Lowest level of a quantum-well structure with 250 meV barriers

In this cross-section the outer rectangles reach to infinity. The inner columns are 3, 8 and 3 nm wide, and the inner rows, from the top, 5, 4 and 5 nm high.

  1    2    3    4    5
 [6]  [7]   8   [9]  10
 11  [12] [13] [14]  15
[16] [17] [18]  19   20
 21  [22]  23   24   25

Brackets mark the well material, with V = 0 and effective mass m = 0.045. Elsewhere V = 250 meV and m = 0.08. Bound the lowest level E of −∇·c∇ + V in the plane, where c = (38.1/m) meV·nm², and its binding energy below the continuum of the quantum wells. Where is the coarse lower bound's slack?

Bounds, including those on the binding energy, are rounded outwards (lower ones down, upper ones up). Gaps and binding energies come from the printed bounds.

In meV and nm, c = 846.7 in the well and 476.3 outside. Motion along any one column or row costs at least that line's one-dimensional lowest level ε.

line | well widths | ε ≥
column 1, 6, 11, 16, 21 | 5 nm and 5 nm | 81.6
column 2, 7, 12, 17, 22 | unbounded | 0
column 3, 8, 13, 18, 23 | 9 nm | 43.5
column 4, 9, 14, 19, 24 | 9 nm | 43.5
column 5, 10, 15, 20, 25 | no well | 250
row 1, 2, 3, 4, 5 | no well | 250
row 6, 7, 8, 9, 10 | unbounded and 3 nm | 0
row 11, 12, 13, 14, 15 | 14 nm | 23.4
row 16, 17, 18, 19, 20 | unbounded | 0
row 21, 22, 23, 24, 25 | 3 nm | 136

The outermost lines put the continuum's edge between 81.613 and 81.614. With ε as the potential along the other axis, and the smaller c throughout, the adiabatic bound is E ≥ 45.4 by columns and 25.2 by rows. Hard walls around an 11×9 nm rectangle give E ≤ 846.7×202π²/9801 ≤ 172.3, too high to show binding.

Hersch's method gives each shared border its own number p, and adds p∫ψ² over that border to the energy on one side and −p∫ψ² on the other, which changes nothing in total. Each rectangle then separates into intervals with these Robin coefficients at their ends (c∂ψ/∂n + pψ = 0), and E is at least the lowest rectangle's level. The table gives each interval's two coefficients and its ground state, with rounded constants and coordinates measured within the rectangle, and adds up the exact levels, each rounded down.

rectangle | x ends: ground state | y ends: ground state | level ≥
1 | (open, −30): exp(0.0630x) | (−300, open): exp(−0.630y) | 250 − 1.9 − 189.0 = 59.1
2 | (30, 230): cos(0.365x − 0.17) | (−340, open): exp(−0.714y) | 250 + 63.4 − 242.8 = 70.6
3 | (−230, −220): cosh(0.494(8−x) − 1.7) | (−180, open): exp(−0.378y) | 250 − 116.2 − 68.1 = 65.7
4 | (220, 190): cos(0.484x − 0.76) | (−380, open): exp(−0.798y) | 250 + 111.5 − 303.3 = 58.2
5 | (−190, open): exp(−0.399x) | (−230, open): exp(−0.483y) | 250 − 75.9 − 111.1 = 63.0
6 | (open, −100): exp(0.118x) | (150, 300): cos(0.288y − 0.55) | −11.9 + 70.2 = 58.3
7 | (100, 120): cos(0.285x − 0.39) | (−130, 340): sinh(0.0925(5−y) + 0.23) | 68.7 − 7.3 = 61.4
8 | (−120, −70): cosh(0.274(8−x) − 0.60) | (−270, 180): cosh(0.568(5−y) + 0.80) | 250 − 35.8 − 153.5 = 60.7
9 | (70, 300): cos(0.345x − 0.24) | (−200, 380): sinh(0.219(5−y) + 0.53) | 100.6 − 40.5 = 60.1
10 | (−300, open): exp(−0.630x) | (−70, 230): sinh(0.0493(5−y) + 0.10) | 250 − 189.0 − 1.2 = 59.8
11 | (open, −180): exp(0.378x) | (−210, −150): cosh(0.509(4−y) − 0.72) | 250 − 68.1 − 123.6 = 58.3
12 | (180, −10): cos(0.231x − 0.74) | (−40, 130): cos(0.130y + 0.35) | 45.1 + 14.2 = 59.3
13 | (10, 170): sin(0.134(8−x) + 0.59) | (−10, 270): cos(0.226y + 0.052) | 15.1 + 43.1 = 58.2
14 | (−170, 330): sinh(0.113(3−x) + 0.30) | (120, 200): cos(0.287y − 0.46) | −10.9 + 69.6 = 58.7
15 | (−330, open): exp(−0.693x) | (170, 70): cos(0.319y − 0.84) | 250 − 228.7 + 48.3 = 69.6
16 | (open, −110): exp(0.130x) | (240, 210): cos(0.294y − 0.77) | −14.3 + 73.0 = 58.7
17 | (110, −20): cos(0.171x − 0.65) | (170, 40): cos(0.202y − 0.78) | 24.7 + 34.6 = 59.3
18 | (20, 280): sin(0.159(8−x) + 0.45) | (270, 10): sin(0.209y + 0.58) | 21.3 + 37.0 = 58.3
19 | (−280, 240): cosh(0.591(3−x) + 1.3) | (270, −120): sinh(0.232y + 0.43) | 250 − 166.2 − 25.7 = 58.1
20 | (−240, open): exp(−0.504x) | (150, −170): cosh(0.358y + 1.4) | 250 − 121.0 − 61.2 = 67.8
21 | (open, −180): exp(0.378x) | (open, −240): exp(0.504y) | 250 − 68.1 − 121.0 = 60.9
22 | (180, 130): cos(0.333x − 0.57) | (open, −170): exp(0.201y) | 94.0 − 34.2 = 59.8
23 | (−130, 150): sinh(0.272(8−x) + 1.3) | (open, −270): exp(0.567y) | 250 − 35.4 − 153.1 = 61.5
24 | (−150, 260): sinh(0.279(3−x) + 0.56) | (open, −270): exp(0.567y) | 250 − 37.1 − 153.1 = 59.8
25 | (−260, open): exp(−0.546x) | (open, −150): exp(0.315y) | 250 − 142.0 − 47.3 = 60.7

Hence E ≥ 58.1, set by rectangle 19. Subdividing tightens this. Each row below uses the optimal p on its grid for the lower bound, and Rayleigh–Ritz with piecewise biquadratic functions for the upper one. Those end in exponential tails.

parts per inner side | per open side | numbers p | lower | upper | gap/binding | time
1 | 1 | 40 | 58.98 | 65.05 | 30% | 10 ms
2 | 2 | 180 | 60.63 | 61.66 | 5.1% | 30 ms
4 | 4 | 760 | 61.12 | 61.37 | 1.2% | 80 ms
8 | 8 | 3120 | 61.285 | 61.349 | 0.32% | 0.4 s
16 | 17 | 13284 | 61.329 | 61.346 | 0.084% | 2.1 s

It binds by 20.267 to 20.285 meV (the table divides by the first), where the adiabatic bound allows 36.3 and the certificate 23.6.

With undivided rectangles, the best p makes all 25 levels equal, and their Lagrange multipliers act as probabilities. On the best trial state the 25 inequalities have a total slack of 61.346 − 58.98 ≈ 2.4. The shares, uncertified, are:

rectangle | multiplier | trial probability | slack
18 | 26.8% | 28.3% | 4.0%
13 | 20.9% | 21.7% | 2.6%
17 | 11.9% | 12.4% | 2.6%
16 | 11.0% | 9.9% | 6.7%
12 | 8.1% | 8.0% | 3.7%
6 | 3.6% | 2.8% | 6.7%
11 | 2.4% | 2.6% | 16.3%
7 | 2.8% | 2.5% | 5.3%
22 | 3.5% | 2.5% | 7.5%
8 | 2.1% | 2.4% | 12.3%
23 | 1.9% | 2.1% | 15.1%
14 | 1.8% | 1.7% | 1.9%
21 | 1.3% | 1.2% | 9.0%
19 | 0.7% | 0.9% | 4.2%
9 | 0.5% | 0.4% | 1.1%
the other ten together | 0.7% | 0.6% | 1.0%